An acceptor in a spherical valence band under uniaxial strain

The Luttinger parameters are γ₁ = 1 and γ₂ = γ₃ = 0.4. With spin-3/2 matrices J, in effective atomic units, H = p² − 0.4(p·J)² − J_z² − 1/r. Enclose E, the lowest level with F_z = L_z + J_z = 3/2 and odd parity, in the 3D continuum.

Bounds are rounded outwards (lower ones down, upper ones up). Gaps and percentages come from the printed numbers.

The bands' inverse masses are 0.2 and 1.8. At p = 0 the states J_z = 3/2, 1/2, −1/2, −3/2 have energies −2.25, −0.25, −0.25 and −2.25, so the lowest edge is E₀ = −2.25. The kinetic energy is ½p·Gp for a 12×12 matrix G, whose symmetric choice has eigenvalues −0.6 (×4), 1.4 (×6) and 3 (×2). The momenta commute, so 0.8iε_abc J_c can be added to G_ab for free, which makes them 0.2 (×10) and 5 (×2).

The kinetic energy is at least 0.1p², and the sector's lowest Coulomb level has n = 2, so E ≥ −1/(2·0.2·2²) − 2.25 ≥ −2.8750. From above, the trial function r e^(−λr) with nℓ, m, spin = 2p, 0, 3/2 has ⟨H⟩ = 0.34λ² − 0.5λ − 2.25, and λ = 0.74 gives E ≤ −2.4338.

To prove E ≥ ε, show that H − ε has no negative eigenvalue. For a share t of the kinetic energy, write H − ε = [t(p² + λ²)/2 − 1/r] + W. The bracket is diagonal in the Sturmians, which are Coulomb functions with the common exponent λ and ⟨1/r⟩ = 1. Its entries are tλn − 1, with n = radial nodes + ℓ + 1, so only the first few are negative. W is a sum of squares ‖Xψ‖². Projecting each Xψ on a few Sturmians can only lower it, and leaves a finite matrix (Bazley–Fox).

Now every square is projected on n ≤ N + 1 and ℓ ≤ max ℓ + 1. The upper bound is Rayleigh–Ritz's on n ≤ N, with its own λ, and both are checked in interval arithmetic.
N | max ℓ | functions | λ | t | lower | upper | gap/binding | seconds, given λ
2 | 1 | 2 | 2.1 | 0.19 | −2.72 | −2.44 | 0.86 | 0.1
3 | 2 | 4 | 1.9 | 0.19 | −2.629 | −2.44 | 0.58 | 0.1
4 | 3 | 10 | 1.9 | 0.19 | −2.593 | −2.544 | 0.15 | 0.09
6 | 5 | 26 | 1.9 | 0.18 | −2.5772 | −2.5712 | 0.018 | 0.1
8 | 6 | 46 | 1.9 | 0.18 | −2.57560 | −2.5736 | 0.0062 | 0.1
11 | 7 | 92 | 1.9 | 0.18 | −2.575287 | −2.57507 | 6.7e-4 | 0.1
15 | 8 | 148 | 1.9 | 0.18 | −2.575220 | −2.575139 | 2.5e-4 | 0.2
21 | 9 | 280 | 1.9 | 0.18 | −2.5752046 | −2.5751969 | 2.4e-5 | 0.4
29 | 11 | 496 | 4 | 0.04 | −2.57520050 | −2.57520009 | 1.3e-6 | 0.9
34 | 13 | 690 | 4 | 0.04 | −2.575200329 | −2.575200259 | 2.2e-7 | 2
The binding energy obeys 0.325200259 ≤ E₀ − E ≤ 0.325200329, and relative gaps use its lower end. The earlier lower bound falls short of the best upper one by 92% (heaviest mass).

At N = 21 and ε = −2.5752046, W = ½p·(G − 0.18)p + diag(0.0003046, 2.0003046, 2.0003046, 0.0003046).

Keeping only the lowest angular momenta, at N = 21 and the same λ, with t searched afresh:
max ℓ | its weight in ψ at N = 34 (uncertified) | lower | upper
1 | 0.8268 | −2.74 | −2.44
3 | 0.1596 | −2.587 | −2.560
5 | 0.0128 | −2.57587 | −2.57423
7 | 7.8e-4 | −2.575238 | −2.575145

The best Ritz function's moments (uncertified), with the first trial's in brackets, are ⟨1/r⟩ ≈ 0.787 (0.370), ⟨r⟩ ≈ 1.73 (3.38), ⟨p²⟩ ≈ 3.09 (0.548), ⟨J_z⟩ ≈ 1.46 (1.50) and ⟨J_z²⟩ ≈ 2.18 (2.25).

Varying the coefficient of J_z²:
coefficient of J_z² | E₀ | binding at least | at most
0 | 0 | 0.57116 | 0.57118
−0.5 | −1.125 | 0.37994 | 0.37997
−1 | −2.25 | 0.32520 | 0.32521
−2 | −4.5 | 0.28707 | 0.28708
−4 | −9 | 0.26553 | 0.26555

The sector's lowest level of H + gJ_z² is concave in g, and its slope is the mean ⟨J_z²⟩. So the chords between lower bounds at ±g and E ≤ −2.575200259 enclose that mean.
g | lower at g | lower at −g | mean ≥ | ≤
0.3 | −1.926794142 | −3.233559903 | 2.161 | 2.195
0.03 | −2.509802620 | −2.640693106 | 2.1799 | 2.1831
0.003 | −2.568656178 | −2.581745431 | 2.18136 | 2.18173